A spin glass with unequal bonds on the kagome lattice, repeating every 27 sites

The infinite kagome lattice consists of the integer points (x, y) with x and y not both even, with metric R² = x² + xy + y². Spins σ = ±1 have H = −Σ J σσ′, with bonds on the pairs at R² = 1. The couplings have periods (6,0) and (0,6). A cell's sites are a (1,0), b (3,0), c (5,0), d (0,1), e (1,1), f (2,1), g (3,1), h (4,1), i (5,1), j (1,2), k (3,2), l (5,2), m (0,3), n (1,3), o (2,3), p (3,3), q (4,3), r (5,3), s (1,4), t (3,4), u (5,4), v (0,5), w (1,5), x (2,5), y (3,5), z (4,5), A (5,5). Two letters name a bond, which may cross into the next cell. Unless listed, J = 1.

Sample 1: J = −1 on ax, ch, cv, ej, gh, hk, lr, pt, sv; J = −2 on mr, mu, ns, sw, uA; J = 2 on ae, bf, gk, hi, il, pq, qr, ty, vw; J = −3 on ci, de, dl, fj, vA, zA; J = 3 on by, cA, fg, kp, os.
Sample 2: J = −1 on jm, op, qr, sw, uA, vw; J = −2 on ad, by, di, ns; J = 2 on ax, bz, ch, ci, fg, ko, mr, ty, uz; J = −3 on jn, ru, yz; J = 3 on ae, bf, gh, lq, wx.
Sample 3: J = −1 on cA, de, mr; J = −2 on gk, mu, qt; J = 2 on ae, ch, fg, no, sw, tx, vw; J = −3 on pt, vA; J = 3 on ad, aw, bg, by, bz, fj, hi, kp, pq, uA, wx, zA.
Sample 4: J = −1 on ch, fj, il, op, sw, uA; J = −2 on di, pq, vw; J = 2 on aw, bg, mn, mr, pt, qr, ru, yz; J = −3 on ax, vA; J = 3 on ae, cv, ef, lr, mu, no, uz, zA.

Bound each sample's ground-state energy per cell, E₀, over all configurations of the infinite lattice.

Per cell, E = −S + 2W, where S is the sum of the strengths |J|, and W is that sum over the broken (positive) terms. A loop with a negative product of J is frustrated: it must break a bond. If such loops are weighted so that those through each term add to at most its strength, their total weight is at most W. Those tried here repeat no letter, and loops must close in the infinite lattice.

Sample 1 has S = 90. Its shortest candidates have 3 terms (ade, awx, dil, lqr, nos, pqt), and the best weights give W ≥ 6. Breaking ad, aw, di, lq, no, pt in every cell would pay for these, but gives aefbyx no break. Allowing up to 6, 7, 8 terms (12, 46, 126 candidates) gives 9, 59/6, 10.
The certificate puts weight 1 on ade, dil, mnsvAu; 1/2 on awx, lqr, nos, pqt, aefbyx, dejmrl, fgkonj, hilqpk, bgkhcAz, bghicAz, opqtxws, pqruzyt, bfghcAzy, jmuAvwsn. So E₀ ≥ −90 + 2·10 = −70.
Setting σ = +1 only on d, h, i, j, l, n, t, v, w, x, y, A, and reversing all spins with each step of (6,0) or (0,6), breaks ad, ax, bz, di, jm, lq, mn, no, qt, yz, so W = 10 and E₀ = −70. The shortest loops proved 60% of W.

Sample 2 has S = 83. Its shortest candidates have 3 terms (ade, dil, kop, lqr, mru, nos, uzA), and the best weights give W ≥ 7. Breaking de, dl, kp, lr, mu, no, uA in every cell would pay for these, but gives adicvw no break. Allowing up to 6, 7 terms (12, 39 candidates) gives 9, 10.
The certificate puts weight 1 on ade, dil, kop, lqr, mru, nos, uzA, adicvw, aejfbyx, aefbytx. So E₀ ≥ −83 + 2·10 = −63.
Setting σ = +1 only on d, l, m, n, p, q, r, t, w, x, y breaks aw, ax, de, il, kp, mu, no, qr, uA, so W = 10 and E₀ = −63. The shortest loops proved 70% of W.

Sample 3 has S = 92. Its shortest candidates have 3 terms (ade, ghk), and the best weights give W ≥ 2. Breaking de, gh in every cell would pay for these, but gives fgkonj no break. Allowing up to 6, 7 terms (6, 32 candidates) gives 5, 6.
The certificate puts weight 1 on ade, ghk, fgkonj, optxws, qruzyt, adlrmje. So E₀ ≥ −92 + 2·6 = −80.
Setting σ = +1 only on c, h, i, k, l, p, q, and reversing all spins with each step of (6,0), breaks de, gh, ko, lr, op, qr, so W = 6 and E₀ = −80. The shortest loops proved 33% of W.

Sample 4 has S = 85. Its shortest candidates have 3 terms (awx, chi, cvA, efj, kop, pqt, uzA), and the best weights give W ≥ 7. Breaking ch, cA, ej, ko, qt, uA, wx in every cell would pay for these, but gives aefbyx no break. Allowing up to 6, 7, 8 terms (10, 35, 103 candidates) gives 8, 10, 11.
The certificate puts weight 1 on awx, chi, cvA, efj, kop, pqt, uzA, aefbytx, aefgbzyx, mnswvAzu, mnosvAzu. So E₀ ≥ −85 + 2·11 = −63.
Setting σ = +1 only on c, i, p, t, v, x breaks cA, fj, hi, kp, qt, sv, sw, ty, uA, wx, xy, so W = 11 and E₀ = −63. The shortest loops proved 64% of W.

All this took 0.4 s, with the cell's loops already listed.